Beyond T2 with three-electron density matrices: maleimide (C₄H₃NO₂) with N–H3 at 2 Å, (8e, 8o)

The model geometry is planar C2v, with these bond lengths in Å: C1–O1, C4–O2 1.20; C1–C2, C3–C4 1.49; C1–N, C4–N 1.38; C2–C3 1.33; C2–H1, C3–H2 1.07; N–H3 1.01. Angles: C4–N–C1 112°, O1–C1–N 126°, H1–C2–C1 122°. From there N–H3 is set to 2 Å, the pieces moving rigidly. H is the Coulomb Hamiltonian of 8 electrons in the 8 natural orbitals of a ¹A₁ CASSCF/6-31G solution, with 21 inner orbitals (11 a₁, 1 b₁, 9 b₂) kept full. This finite model is defined by its integrals in double precision, and its lower bounds say nothing about the continuum.

Orbitals (C2v labels; main atomic weights):
1 (a₂): π(C–O); O 2p 57%, C1/C4 2p 41%
2 (b₁): π(C–O, C–C); C2/C3 2p 38%, O 2p 36%
3 (b₁): π(C2–C3); C2/C3 2p 58%, O 2p 39%
4 (a₁): σ(N–H3); N 2p 45%, H3 1s 42%
5 (a₁): σ*(N–H3); H3 1s 57%, N 2p 32%
6 (a₂): mixed π; C2/C3 2p 48%, O 2p 28%
7 (a₂): π*(C–C); C2/C3 2p 50%, C1/C4 2p 34%
8 (b₁): π*(C–O, C–N); C1/C4 2p 54%, O 2p 24%

The determinant Φ with occupations |22220000⟩ lies at −357.0038 hartree. E is H's lowest singlet eigenvalue, in millihartree (mEh) from there, and −E will be called the correlation energy. How much of the gap that the two-electron conditions leave do the four three-electron conditions close, and which of them matter?

Energy bounds are rounded outwards (lower ones down, upper ones up). The gaps and percentages that follow come from the printed numbers, except the last sentence's shares, which are rounded to add up to 100%.

⟨H⟩ is linear in the one- and two-electron density matrices (the moments), so its minimum under conditions that every state obeys is a lower bound, here certified in interval arithmetic. The minimizing moments are called the optimum. With annihilators a, occupations n = a†a and their total N, ⟨B†B⟩ ≥ 0 for any linear combination B of monomials aa (D), a†a† (Q) or a†a (G). For aaa (T1) or a†aa (T2), the three-electron terms cancel in ⟨B†B + BB†⟩ ≥ 0. The moments are spin-invariant, and obey the sum rules ⟨X(N − 8)⟩ = ⟨XS_z⟩ = 0 for X = 1 or a†a.

Full CI (480 ¹A₁ functions) gives a state Ψ with the leading weights |22220000⟩ 0.765, |22202000⟩ 0.115, |21120110⟩ 0.021, |22020200⟩ 0.021, |12120101⟩ 0.011, |11220101⟩ 0.0083. Ψ proves E ≤ −177.0224 and is numerically exact, so a lower bound's gap to that is its own slack. With two-electron moments alone:
conditions | E ≥ | gap | gap over −E | seconds
DQG | −183.46 | 6.4376 | 3.6% | 0.1
DQG+T1 | −178.770 | 1.7476 | 0.99% | 0.3
DQG+T1+T2 | −177.1419 | 0.1195 | 0.068% | 1.8

T1 and T2 each ask only that a sum of two squares be positive. With three-electron moments as further unknowns, each square can be held positive alone: ⟨B†B⟩ ≥ 0 for B of type aaa (D3) and a†a†a† (Q3), which add up to T1, and a†aa (E3) and a†a†a (F3), which add up to T2. The sum rules, now also with X = a†a†aa, tie the 56 electron triples to the 28 pairs. The unknowns grow from 337 to 4,431, and the new conditions are matrices of these sizes, by spatial symmetry.
operators | a₁ | a₂ | b₁ | b₂
D3, Q3, spin 1/2 | 38 | 47 | 47 | 36
D3, Q3, spin 3/2 | 12 | 13 | 13 | 18
E3, F3, spin 1/2 | 116 | 144 | 144 | 108
E3, F3, spin 3/2 | 50 | 60 | 60 | 54

Each line below adds some of them to DQG+T1+T2. An eigenvalue is the least value of a condition's mean square over B with coefficients of norm 1, and the last column has those below −10⁻⁵ of the conditions left out, at the optimum found. That optimum is uncertified. Its three-electron moments do not enter ⟨H⟩ and need not be unique, so one violated inequality can sometimes be mended at no cost, even where the whole condition cannot.
added | E ≥ | gap over −E | share of the DQG+T1+T2 gap closed | seconds | eigenvalues
D3 and Q3 | −177.1418 | 0.067% | 0.1% | 52 | E3 −0.0055, F3 −0.0057
E3 | −177.0697 | 0.027% | 60% | 53 | D3 −0.00001, Q3 −0.0018, F3 −0.0024
F3 | −177.0711 | 0.028% | 59% | 54 | D3 −0.00075, Q3 −0.00002, E3 −0.0014
E3 and F3 | −177.0371 | 0.0083% | 88% | 61 | –
all four | −177.0366 | 0.0080% | 88% | 63 | –

With D3 and Q3, the optimum violates F3, for example on orbitals 3 [π(C2–C3)], 4 [σ(N–H3)] and 5 [σ*(N–H3)]. Take B₁ = a†₃↑a†₅↑a₄↓ and B₂ = a†₃↑a†₄↑a₅↓.
rounded mean of | Ψ | optimum
B₁†B₁ = (1−n₃↑)n₄↓(1−n₅↑) = n₄↓ − n₃↑n₄↓ − n₄↓n₅↑ + n₃↑n₄↓n₅↑ | 0.04819 | 0.04835
B₂†B₂ = (1−n₃↑)(1−n₄↑)n₅↓ | 0.00740 | 0.00707
B₁†B₂ = −(1−n₃↑)a†₄↑a†₄↓a₅↓a₅↑ | 0.01888 | 0.01910
In the last column the cross term's size exceeds the Cauchy–Schwarz limit √(0.04835×0.00707) = 0.01849. For B = B₁ − 3B₂, ⟨B†B⟩ = 0.04835 + 9×0.00707 − 6×0.01910 = −0.00262, against 0.00151 in Ψ. T2 lets this pass, because the optimum's ⟨BB†⟩ is about 5.6, which makes up for it. Imposing this 2×2 block alone gains next to nothing.

With E3, the optimum violates F3, for example on orbitals 2 [π(C–O, C–C)], 3 [π(C2–C3)], 4 [σ(N–H3)], 5 [σ*(N–H3)] and 8 [π*(C–O, C–N)]. Take B₁ = a†₅↑a†₅↓a₂↓, B₂ = a†₄↑a†₄↓a₂↓ and B₃ = a†₂↑a†₃↑a₈↑.
rounded mean of | Ψ | optimum
B₁†B₁ = n₂↓(1−n₅↑)(1−n₅↓) = n₂↓ − n₂↓n₅↑ − n₂↓n₅↓ + n₂↓n₅↑n₅↓ | 0.83750 | 0.83746
B₂†B₂ = n₂↓(1−n₄↑)(1−n₄↓) | 0.12626 | 0.12633
B₃†B₃ = (1−n₂↑)(1−n₃↑)n₈↑ | 0.00075 | 0.00078
B₁†B₂ = n₂↓a†₄↑a†₄↓a₅↓a₅↑ | −0.32515 | −0.32521
B₁†B₃ = a†₂↓a₅↓a₅↑a†₂↑a†₃↑a₈↑ = −a†₂↑a†₂↓a†₃↑a₈↑a₅↓a₅↑ | 0.00003 | 0.00033
B₂†B₃ = a†₂↓a₄↓a₄↑a†₂↑a†₃↑a₈↑ = −a†₂↑a†₂↓a†₃↑a₈↑a₄↓a₄↑ | −0.00001 | −0.00102
For B = 2B₁ + 5B₂ + 3B₃, the last column gives ⟨B†B⟩ = 4×0.83746 + 25×0.12633 + 9×0.00078 − 20×0.32521 + 12×0.00033 − 30×0.00102 = −0.01573, against 0.01031 in Ψ. T2 lets this pass, because the optimum's ⟨BB†⟩ is about 8.7, which makes up for it. Imposing this 3×3 block alone gains next to nothing.

With F3, the optimum violates E3, for example on orbitals 4 [σ(N–H3)], 5 [σ*(N–H3)], 6 [mixed π], 7 [π*(C–C)] and 8 [π*(C–O, C–N)]. Take B₁ = a†₈↓a₄↓a₄↑, B₂ = a†₈↓a₅↓a₅↑ and B₃ = a†₆↑a₈↑a₇↑.
rounded mean of | Ψ | optimum
B₁†B₁ = n₄↑n₄↓(1−n₈↓) = n₄↑n₄↓ − n₄↑n₄↓n₈↓ | 0.84403 | 0.84407
B₂†B₂ = n₅↑n₅↓(1−n₈↓) | 0.12718 | 0.12709
B₃†B₃ = (1−n₆↑)n₇↑n₈↑ | 0.00084 | 0.00082
B₁†B₂ = (1−n₈↓)a†₄↑a†₄↓a₅↓a₅↑ | −0.32759 | −0.32747
B₁†B₃ = a†₄↑a†₄↓a₈↓a†₆↑a₈↑a₇↑ = −a†₄↑a†₄↓a†₆↑a₈↓a₈↑a₇↑ | 0.00002 | 0.00027
B₂†B₃ = a†₅↑a†₅↓a₈↓a†₆↑a₈↑a₇↑ = −a†₅↑a†₅↓a†₆↑a₈↓a₈↑a₇↑ | −0.00001 | −0.00060
For B = 5B₁ + 13B₂ + 6B₃, the last column gives ⟨B†B⟩ = 25×0.84407 + 169×0.12709 + 36×0.00082 − 130×0.32747 + 60×0.00027 − 156×0.00060 = −0.03902, against 0.03735 in Ψ. T2 lets this pass, because the optimum's ⟨BB†⟩ is about 5.2, which makes up for it. Imposing this 3×3 block alone gains next to nothing.

The optima can be compared with Ψ. In this selection, n with no arrow counts both spins, and S is an orbital's spin.
rounded mean of | Ψ | all four | DQG+T1+T2 | DQG
n₁ | 1.935 | 1.935 | 1.935 | 1.933
n₂ | 1.929 | 1.929 | 1.929 | 1.926
n₃ | 1.889 | 1.889 | 1.888 | 1.873
n₄ | 1.737 | 1.737 | 1.737 | 1.735
n₅ | 0.263 | 0.263 | 0.263 | 0.269
n₆ | 0.129 | 0.130 | 0.130 | 0.140
n₇ | 0.061 | 0.061 | 0.061 | 0.065
n₈ | 0.056 | 0.056 | 0.056 | 0.059
a†₅↑a†₅↓a₄↓a₄↑ | −0.337 | −0.337 | −0.337 | −0.334
a†₆↑a†₆↓a₃↓a₃↑ | −0.151 | −0.151 | −0.151 | −0.172
a†₆↑a†₆↓a₂↓a₂↑ | −0.079 | −0.079 | −0.079 | −0.079
S₆·S₇ | −0.023 | −0.023 | −0.023 | −0.025
S₂·S₃ | −0.021 | −0.021 | −0.021 | −0.019

So −177.0366 ≤ E ≤ −177.0224. The three-electron conditions divide the gap by about 0.1195/0.0142 = 8.4, for 35 times the run time. What is left is the sum of the certificate's squares in Ψ. In the one found, before rounding, F3 holds 48%, E3 holds 47%, Q3 holds 3% and the others 2%.